Stability against breakup of charges (+2, −2, −2, +3) of masses (10, 2, 2, 1)

Four point charges move in continuous three-dimensional space, with H = Σ pᵢ²/2mᵢ + Σᵢ<ⱼ qᵢqⱼ/rᵢⱼ and ħ = 1. Particles 1 to 4 have charges +2, −2, −2, +3 and masses 10, 2, 2, 1. E is the bottom of the spectrum, at zero total momentum, with identical particles symmetric in space. Labels such as 12 name groups of particles. Is there a bound state, and by how much?

All bounds are rounded outwards (lower ones down, upper ones up), with T and the required −V rounded up. Percentages come from the printed numbers and, except the first trial function's, are rounded down.

By the HVZ theorem the continuum starts at the lowest breakup into two fragments. A trial energy proves binding only against lower bounds on those. A fragment with no attraction counts as 0, and a pair with attraction −g/r and ν = 1/mᵢ + 1/mⱼ has −g²/(2ν). Triples are bounded below by a verified local energy (Barta) or by their pairs. Upper bounds come from Gaussians or from their own breakups. Rounded outwards:
12, 13: g = 4, ν = 0.6, energy [−13.3334, −13.3333]
24, 34: g = 6, ν = 1.5, energy −12
123: [−14.0461, −13.9678], at least 4.7% below its pair 12
124, 134: [−13.3600, −13.3333], not shown to be below its pair 12
234: [−16.0340, −15.9965], at least 33% below its pair 24

The breakups, up to symmetry, are:
fragments | their charges | energy
12 + 34 | 0, +1 | [−25.3334, −25.3333]
234 + 1 | −1, +2 | [−16.0340, −15.9965]
123 + 4 | −2, +3 | [−14.0461, −13.9678]
124 + 3 | +3, −2 | [−13.3600, −13.3333]
14 + 23 | +5, −4 | 0
The lowest is 12 + 34.

A first trial function is exp(−Σ aᵢⱼrᵢⱼ²), with a₁₂ = a₁₃ = 5.8, a₂₄ = a₃₄ = 1.8 and the rest zero. Its kinetic energy is (3/2)Σaν ≈ (3/2)(2 × 5.8 × 0.6 + 2 × 1.8 × 1.5) ≈ 18.54. Each ⟨1/r⟩ is √(8/(πΩ)), where Ω is the pair's resistance in a network of conductances aᵢⱼ: Ω₁₂ = Ω₁₃ = 0.1520, Ω₁₄ = 0.3640, Ω₂₃ = 0.2632, Ω₂₄ = Ω₃₄ = 0.3436. The potential energy is −8 × 4.093 + 6 × 2.645 + 4 × 3.110 − 12 × 2.722 ≈ −37.10. The total, about −18.56, is 27% short of −25.3334.

Sums of such Gaussians, symmetrized and with every aᵢⱼ locally optimized as a random search adds terms, under a growing cap on their widths, give in ball arithmetic the upper bounds U. Margins are relative, and rounded down.
Gaussians | U | margin below −25.3334 | seconds
1 | −21.43 | −15.5% | 0.03
3 | −24.54 | −3.14% | 0.1
8 | −25.59 | 1.01% | 0.3
20 | −25.9883 | 2.58% | 1.2
60 | −26.0771 | 2.93% | 3.2
200 | −26.0844 | 2.96% | 15

U first passes −25.3334 with eight Gaussians. The system is bound, by at least 0.751. A separate splitting of H into triples gives E ≥ −29.750, so the binding energy is at most 4.42.

In the last trial state (⟨1/r⟩ is rounded so as to raise the energy, and ⟨r⟩ is uncertified):
pairs | qᵢqⱼ | ⟨1/r⟩ | ⟨r⟩ | ⟨r⟩ of the pair alone
12, 13 | −4 | 4.6562 | 0.380 | 0.225
14 | +6 | 2.1873 | 0.602 | –
23 | +4 | 2.4124 | 0.564 | –
24, 34 | −6 | 3.1409 | 0.495 | 0.375
Its potential energy is thus V ≤ −52.167, and its kinetic energy is found to be T ≤ 23.097/m₁ + 15.468/m₂ + 15.468/m₃ + 8.3074/m₄. For other masses the same state, best dilated, gives E ≤ −V²/(4T). That proves binding if it's below each breakup whose fragments don't have opposite charges, since a 1/r tail binds any that do. For example:
change | T | E ≤ | those breakups ≥ | verdict
m₁ × 0.8 | 26.663 | −25.516 | −24.800 (12 + 34) | bound
m₁ × 1.25 | 25.624 | −26.551 | −25.794 (12 + 34) | bound
m₂ × 0.8 | 28.019 | −24.281 | −24.411 (13 + 24) | undecided
m₂ × 1.25 | 24.539 | −27.725 | −28.000 (12 + 34) | undecided
m₄ × 0.8 | 28.162 | −24.158 | −23.620 (12 + 34) | bound
m₄ × 1.25 | 24.424 | −27.855 | −27.180 (12 + 34) | bound
m₂ and m₃ × 0.8 | 29.953 | −22.713 | −22.112 (12 + 34) | bound
m₂ and m₃ × 1.25 | 22.992 | −29.590 | −28.858 (12 + 34) | bound
At the original masses it's enough that −V ≥ 51.414 > √(4 × 26.086 × 25.3334). The repulsions add up to at most 22.78 and can only raise thresholds, so they could all be 3.3% stronger.

Suppose that only one level of the trial state's symmetry lay below ρ = −25.3334, which isn't proved. With the state's variance of 14.4 and ρ − U ≥ 0.751, Temple's inequality would give E ≥ −26.08443 − 14.4/0.751 ≥ −45.3, no better than −29.750. A further calculation, which weights the residual by the inverse kinetic energy (Lehmann and Goerisch), would give −26.1050. Without the hypothesis, this shows only that some level lies between that value and ρ.